A four-state model of the π population of C8 in indole-5,6-quinone, bounded by hand

Indole-5,6-quinone, C₈H₅NO₂, has the SMILES O=C1C=C2C=CNC2=CC1=O, whose order numbers its heavy atoms. It is held planar, with these (y, z) in Å: O1 (−1.39, 3.18), C2 (−0.80, 2.12), C3 (−1.49, 0.83), C4 (−0.76, −0.33), C5 (−1.13, −1.73), C6 (0.02, −2.45), N7 (1.13, −1.62), C8 (0.73, −0.29), C9 (1.47, 0.84), C10 (0.78, 2.13), O11 (1.36, 3.20). Hydrogens lie on the outer bisectors, with C–H = 1.09 Å and N–H = 1.01 Å. Take the Coulomb Hamiltonian Ĥ of 6 of its 12 valence π electrons (70 electrons in all are frozen) in 8 orbitals: π₄² π₅² π₆² of Hartree–Fock (RHF) in 6-31G, and the 5 virtual π combinations closest to the STO-3G space. A is the π population of C8, the number of electrons in its atomic orbital. Atomic orbitals are the valence STO-3G functions, projected on all valence π orbitals, inactive ones included, and Löwdin-orthogonalized.

Keep only the RHF determinant Φ and the normalized parts π₆² → π₇² of ĤΦ, π₅ → π₉ of AΦ and π₅² → π₇² of ĤΦ. In that order, rounding defines a finite model. With rows separated by semicolons, the energy above Φ's, in 0.01 Eh, is
H = [0, 4, 0, 4; 4, 39, 0, 7; 0, 0, 49, 1; 4, 7, 1, 66],
and A = 0.9113 + 0.01B, with
B = [0, 0, 35, 0; 0, 18, 0, 0; 35, 0, 2, 0; 0, 0, 0, −26].
Enclose ⟨B⟩ in the lowest eigenvector ψ of H, whose eigenvalue is E₀. Bounds are rounded outwards.

The bounds on s² and 2sΔ, and the second proof's energy U, are rounded up before they are used. Widths and the percentage come from the printed numbers.

Without its first row and column, H has Gershgorin discs that start at 39 − 7 = 32, 49 − 1 = 48 and 66 − 7 − 1 = 58. By interlacing, its second eigenvalue is at least β = 32. The discs of B give −35 ≤ B ≤ 37. A trial vector with mean energy U and variance σ² is within an angle of ψ whose sine s obeys s² ≤ σ²/(σ² + (β − U)²). If B has mean b and variance Δ² in it, splitting ψ along and across it gives b − 2sΔ − s²(b + 35) ≤ ⟨B⟩ ≤ b + 2sΔ + s²(37 − b).

Φ itself has U = b = 0, σ² = 4² + 4² = 32 and Δ² = 35² = 1225. So s² ≤ 32/(32 + 32²) ≈ 0.0304, 2sΔ ≤ 12.3, and ⟨B⟩ lies in [−14, 14].

First-order perturbation theory gives (1, −4/39, 0/49, −4/66), and 20 times that rounds to v = (20, −2, 0, −1). Then v·v = 405, Hv = (−12, −5, −1, 0) and Bv = (0, −36, 700, 26), so U = −230/405 ≈ −0.5679012, σ² = 170/405 − U² ≈ 0.097241, b = 46/405 ≈ 0.114 and Δ² = 491972/405 − b² ≈ 1215. So s² ≤ 0.097241/(0.097241 + 32.568²) ≈ 9.17×10⁻⁵, 2sΔ ≤ 0.668, and ⟨B⟩ lies in [−0.6, 0.8].

Correcting each entry but the first by its residual over H_ii − U gives (20, −2 + 6.1/39.6, 1/49.6, −1 + 0.6/66.6), and 5 times that rounds to v = (100, −9, 0, −5). Then v·v = 10106, Hv = (−56, 14, −5, 7) and Bv = (0, −162, 3500, 130), so U = −5761/10106 ≈ −0.5700574, σ² = 3406/10106 − U² ≈ 0.012062, b = 808/10106 ≈ 0.080 and Δ² = 12293144/10106 − b² ≈ 1216. So s² ≤ 0.012062/(0.012062 + 32.57²) ≈ 1.14×10⁻⁵, 2sΔ ≤ 0.236, and ⟨B⟩ lies in [−0.16, 0.32].

A second proof needs no gap. If H + λB − L is positive, its mean in ψ gives λ⟨B⟩ ≥ L − E₀ ≥ L − U, with U = −0.57005 from the last v. Each L is just under the lowest eigenvalue of H + λB, found numerically, at the best of 12 round λ of each sign. For λ = 0.005 and L = −0.57015 that matrix is [0.57015, 4, 0.175, 4; 4, 39.66015, 0, 7; 0.175, 0, 49.58015, 1; 4, 7, 1, 66.44015]. Eliminating from the last row up, exactly but shown rounded, leaves [0.329332, 3.578568, 0.114795; 3.578568, 38.922644, −0.105358; 0.114795, −0.105358, 49.565099], then [0.329066, 3.578812; 3.578812, 38.92242], and finally 0.329066 − 3.578812²/38.92242 ≈ 4×10⁻⁶. All pivots are positive, so ⟨B⟩ ≥ (−0.57015 + 0.57005)/0.005 = −0.02.

For λ = −0.005 and L = −0.57172 that matrix is [0.57172, 4, −0.175, 4; 4, 39.48172, 0, 7; −0.175, 0, 49.56172, 1; 4, 7, 1, 66.70172]. Eliminating from the last row up, exactly but shown rounded, leaves [0.331846, 3.580221, −0.234968; 3.580221, 38.747106, −0.104945; −0.234968, −0.104945, 49.546728], then [0.330732, 3.579723; 3.579723, 38.746884], and finally 0.330732 − 3.579723²/38.746884 ≈ 1×10⁻⁵. All pivots are positive, so ⟨B⟩ ≤ (−0.57172 + 0.57005)/(−0.005) = 0.334.

The second proof's interval is 1.4 times narrower than the first proof's best. Together they put ⟨B⟩ in [−0.02, 0.32], and this model's ⟨A⟩ in [0.9111, 0.9145]. Diagonalization (uncertified) gives E₀ = −0.57031, a second eigenvalue of 37.5 against β = 32, and ⟨B⟩ = 0.156, of whose size the width is 218%. With all ¹A′ states of these orbitals, ⟨A⟩ would be 0.931; the bounds cover neither the truncation nor the rounding.